Sums of squares for the gap of a qutrit chain with a matrix-product ground state

On an infinite chain with the states |0⟩, |1⟩, |2⟩, Ω has amplitudes ⋯A(s₁)A(s₂)⋯, where
A(0) = [[1,1], [1,2]]
A(1) = [[1,−2], [−1,1]]
A(2) = [[0,1], [−2,−1]]
In H = Σhᵢ, each h projects 2 adjacent sites on the kernel of their density matrix in Ω. Bound the bulk gap Δ.

All bounds are rounded outwards (lower ones down, upper ones up). The percentage width comes from the printed bounds, as does the percentage after “at least”, which is rounded down.

The entries of A(s₁)A(s₂) give the 2-site states that occur in Ω:
(1,1): 2|00⟩ − 2|02⟩ − |10⟩ + 3|11⟩ + 4|12⟩ + |20⟩ − |21⟩ − 2|22⟩
(1,2): 3|00⟩ − |01⟩ − 3|10⟩ − 4|11⟩ + 3|12⟩ + 2|20⟩ + |21⟩ − |22⟩
(2,1): 3|00⟩ − |01⟩ − 4|02⟩ − 2|11⟩ − 2|12⟩ − 3|20⟩ − |21⟩ + 2|22⟩
(2,2): 5|00⟩ − |02⟩ + |10⟩ + 3|11⟩ − 2|12⟩ − 4|20⟩ + 3|21⟩ − |22⟩
They span 4 of 9 dimensions. Products of length 2 span all 2×2 matrices and 3 sites have exactly 4 zero-energy states. So on any longer stretch those differ only by their end indices, and Ω is the infinite chain's only one. The range of h is the orthogonal complement, spanned by these vectors:
|00⟩ − |01⟩ + |02⟩ − |10⟩ + |11⟩ − |12⟩ + |20⟩ − |21⟩ + |22⟩
|00⟩ + 4|10⟩ − |11⟩ + |12⟩ + |20⟩
|00⟩ + 4|01⟩ + |02⟩ − |11⟩ − |20⟩ − 2|21⟩ − |22⟩
|02⟩ − |10⟩ + |11⟩ + 2|12⟩ − |20⟩ + |21⟩ + 4|22⟩
5|01⟩ − 3|02⟩ − |10⟩ − 2|12⟩ + 3|20⟩ + 2|21⟩

The transfer map E(X) = ΣA(s)XA(s)ᵀ is [[2,−1,−1,6], [0,3,1,−1], [0,1,3,−1], [6,3,3,6]] on X₁₁,X₁₂,X₂₁,X₂₂. From (x − 2)(x − 4)(x² − 8x − 18) = 0 its top eigenvalue is λ = 4 + √34, with left eigenvector L = [[1,0.5000], [0.5000,1.305]] and right R = [[1,−0.2117], [−0.2117,1.235]]. The next in modulus is 4, so the correlation length is 1.11.

One site has density matrix [[0.4786,−0.0388,−0.1526], [−0.0388,0.2607,−0.0324], [−0.1526,−0.0324,0.2607]]. A single mode Σₓe^(ikx)(Oₓ − ⟨O⟩)Ω is orthogonal to Ω, so Δ is at most its energy f/S, where f and S are the Fourier sums over all x of ⟨O₀†HOₓ⟩ and of the connected Cₓ = ⟨O₀†Oₓ⟩. Cₓ and S come from unrounded values:
O | ⟨O⟩ | C₀, C₁, C₂ | f | k | S | Δ ≤
|0⟩⟨0| | 0.479 | 0.250, 0.102, 0.0509 | 0.232 + 0.0517 cos k | 0 | 0.620 | 0.458
|0⟩⟨1| | −0.0388 | 0.259, 0.0129, 0.00967 | 0.369 + 0.00962 cos k | 0 | 0.315 | 1.21
|0⟩⟨2| | −0.153 | 0.237, 0.0439, 0.0176 | 0.2718 + 0.04806 cos k | 0 | 0.3672 | 0.872
|1⟩⟨0| | −0.0388 | 0.477, 0.0129, 0.00967 | 0.693 + 0.00641 cos k | 0 | 0.533 | 1.32
|1⟩⟨1| | 0.261 | 0.193, 0.0720, 0.0303 | 0.140 + 0.0163 cos k | 0 | 0.438 | 0.357
|1⟩⟨2| | −0.0324 | 0.260, −0.0187, 0.00529 | 0.323 − 0.0347 cos k | π | 0.310 | 1.16
|2⟩⟨0| | −0.153 | 0.455, 0.0439, 0.0176 | 0.4765 + 0.005784 cos k | 0 | 0.5851 | 0.825
|2⟩⟨1| | −0.0324 | 0.260, −0.0187, 0.00529 | 0.314 − 0.0463 cos k | 0 | 0.231 | 1.16
|2⟩⟨2| | 0.261 | 0.193, −0.0267, 0.00743 | 0.239 − 0.0603 cos k | π | 0.263 | 1.14
Optimizing a plane wave of one tensor B that replaces the A's on 1, 2, 3, 4, 5 sites (8, 24, 72, 216, 648 parameters, 1 s) gives Δ ≤ 0.193, 0.1836, 0.1829, 0.1827, 0.1827 at k = 0.

Lower bounds. Let εₘ be the least nonzero level of m consecutive terms with open ends. Terms more than 1 apart commute, so their products are ≥ 0, and ‖h‖ ≤ 1. Squaring the block and adding its translates, as Knabe did, then gives Δ ≥ (mεₘ − 1)/(m − 1), which no length below makes positive. Gosset and Mozgunov's weights j(m + 1 − j) on the terms give (25/21)(ε₄ − 1/5) at m = 4. More flexibly, a semidefinite program makes Σᵢⱼhᵢhⱼ/(m − |i − j|) − γΣhᵢ/m + Y⊗1 − 1⊗Y ≥ 0 on the block, where Y acts on the excited states of m − 1 terms, within each class of strings that they connect. Over all translates Y cancels and only distant products are missing, so H² ≥ γH and Δ ≥ γ.
m | largest matrix | εₘ ≥ | Gosset–Mozgunov | unknowns in Y | γ | seconds
2 | 27 | 0.2550 | none | 15 | fails (≈ −0.11) | <0.01
3 | 81 | 0.2384 | none | 276 | 0.170 | 0.08
4 | 243 | 0.2253 | 0.0301 | 3003 | 0.1799 | 6

What mattered at m = 3. Each version of that inequality is limited by a worst block state (uncertified), whose products at distance 0, 1, … add up to about the best γ, in units of its energy. With Y = 0 it has 22, 53, 25% of its energy on successive terms, whereas Y forces equal shares.
version | products by distance | γ
Y = 0 | 1.000, −1.158, 0.069 | none
no products beyond distance 1 | 1.000, −1.018 | none
full | 1.000, −0.882, 0.052 | 0.170

So 0.1799 ≤ Δ ≤ 0.1827, a width of 1.5% of the upper bound. The level ε₄ exceeds Δ by at least 23%. A ring of 9 sites has gap 0.182 (uncertified).